Consistent marginals for the spin-3/2 XXZ chain with single-ion anisotropy and off-diagonal exchange

Each site n ∈ ℤ has a spin Sₙ of length 3/2 (ħ = 1), and

H = Σₙ [SˣₙSˣₙ₊₁ + SʸₙSʸₙ₊₁ + 2 SᶻₙSᶻₙ₊₁ − (Sᶻₙ)² + 0.25 (SᶻₙSˣₙ₊₁ + SˣₙSᶻₙ₊₁)].

Bound the ground-state energy per site, e, by requiring a cluster's density matrix to look translation invariant.

Gaps and percentages come from the printed, rounded numbers, unless stated otherwise.

On S₁S₂S₃, sharing each term equally among its copies gives

K = (1/2) (Sˣ₁Sˣ₂ + Sʸ₁Sʸ₂ + Sˣ₂Sˣ₃ + Sʸ₂Sʸ₃) + Sᶻ₁Sᶻ₂ + Sᶻ₂Sᶻ₃ − (1/3) [(Sᶻ₁)² + (Sᶻ₂)² + (Sᶻ₃)²] + (1/8) (Sᶻ₁Sˣ₂ + Sˣ₁Sᶻ₂ + Sᶻ₂Sˣ₃ + Sˣ₂Sᶻ₃),

whose translates add up to H. The lowest of the 64 levels of K is −7.05834. So e ≥ −7.0584 (bounds are verified and rounded outwards). Averaged over translations, the true state has the same reduced density matrix (marginal) on S₁S₂ and S₂S₃, and minimizing ⟨K⟩ under that condition raises the bound to −6.9912. To see what matters, each row below requires one more operator to have the same mean on all its copies in the cluster. Each was picked for its gain and simplicity, from up to 13 tried at that step. Any last rows that gained almost nothing are left out.

operator | copies' means in the previous optimal density matrix | e ≥ | part of the full gain so far | lost if only this row is dropped (from unrounded values)
(Sᶻₙ)² | 2.175, 2.124, 2.175 | −7.0352 | 35% | 92%
SᶻₙSˣₙ₊₁ | −0.23, −0.40 | −7.0126 | 68% | under 0.1%
SᶻₙSˣₙ₊₁ + SˣₙSᶻₙ₊₁ | −0.69, −0.54 | −6.9964 | 92% | 0.2%
Sˣₙ(Sᶻₙ₊₁)³ | −0.655, −0.651 | −6.9959 | 93% | 0.7%

The multipliers of these conditions add terms that cancel between translates. Rounded, they give the certificate

K′ = 0.5 (Sˣ₁Sˣ₂ + Sʸ₁Sʸ₂) + 0.5 (Sˣ₂Sˣ₃ + Sʸ₂Sʸ₃) + Sᶻ₁Sᶻ₂ + Sᶻ₂Sᶻ₃ + 0.66 (Sᶻ₁)² − 2.37 (Sᶻ₂)² + 0.71 (Sᶻ₃)² + 0.38 (Sᶻ₁Sˣ₂ + Sˣ₁Sᶻ₂) − 0.13 (Sᶻ₂Sˣ₃ + Sˣ₂Sᶻ₃) − 0.1 Sᶻ₁Sˣ₂ + 0.1 Sᶻ₂Sˣ₃ − 0.19 Sˣ₁(Sᶻ₂)³ + 0.19 Sˣ₂(Sᶻ₃)³.

The lowest of the 64 levels of K′ is −6.9963. So e ≥ −6.9963. The last row's −6.9959 uses the multipliers before rounding, and the full −6.9912 uses all the conditions, in separate certificates.

Matrix-product states of bond dimension χ give e ≤ −6.9847 (χ = 2) and −6.9869 (χ = 4 to 32). The best product state found has −6.8326, so the correlation energy is about 0.1543. The table's three lower bounds impose no condition, equal means for the terms of H, and equal marginals. The gap from the third to −6.9869 is given relative to the correlation energy.

cluster | states | no condition | terms of H | marginals | gap | time
S₁S₂ | 16 | −7.302 | −7.302 | −7.302 | 204% | 0.4 s
S₁S₂S₃ | 64 | −7.0584 | −7.0352 | −6.9912 | 2.8% | 0.06 s
S₁…S₄ | 256 | −7.035 | −6.9902 | −6.9899 | 1.9% | 4 s

Hence −6.9899 ≤ e ≤ −6.9869. The lower bound comes from the marginals on S₁…S₄, by a separate certificate that is not printed. On S₁…S₄, operators outside H close 9% of the gap left at −6.9902.

uncertified mean | optimum on 3 spins | on 4 | trial state
SˣₙSˣₙ₊₁ + SʸₙSʸₙ₊₁ | −0.384 | −0.378 | −0.364
SᶻₙSᶻₙ₊₁ | −2.147 | −2.148 | −2.152
(Sᶻₙ)² | 2.172 | 2.173 | 2.176
SᶻₙSˣₙ₊₁ + SˣₙSᶻₙ₊₁ | −0.570 | −0.569 | −0.572
SᶻₙSˣₙ₊₁ | −0.285 | −0.284 | −0.286
Sˣₙ(Sᶻₙ₊₁)³ | −0.616 | −0.614 | −0.618

The optimum has entropy 1.11 bits on S₁S₂S₃ but 1.19 on S₁S₂, a drop that no translation-invariant state can have. On S₁…S₄ the drop is 1.2 bits.

With coefficient g on O = SᶻₙSˣₙ₊₁ + SˣₙSᶻₙ₊₁, equal marginals within S₁S₂S₃ and freshly optimized trial states with χ ≤ 16 give:

g | e ≥ | e ≤ | product state | gap | ⟨O⟩ at the optimum | in the trial state
0.125 | −6.9372 | −6.9326 | −6.7710 | 2.8% | −0.291 | −0.294
0.25 | −6.9912 | −6.9869 | −6.8326 | 2.8% | −0.570 | −0.572
0.375 | −7.0786 | −7.0745 | −6.9312 | 2.9% | −0.824 | −0.824
0.5 | −7.1957 | −7.1916 | −7.0619 | 3.2% | −1.044 | −1.044
0.75 | −7.5019 | −7.4978 | −7.3983 | 4.1% | −1.386 | −1.386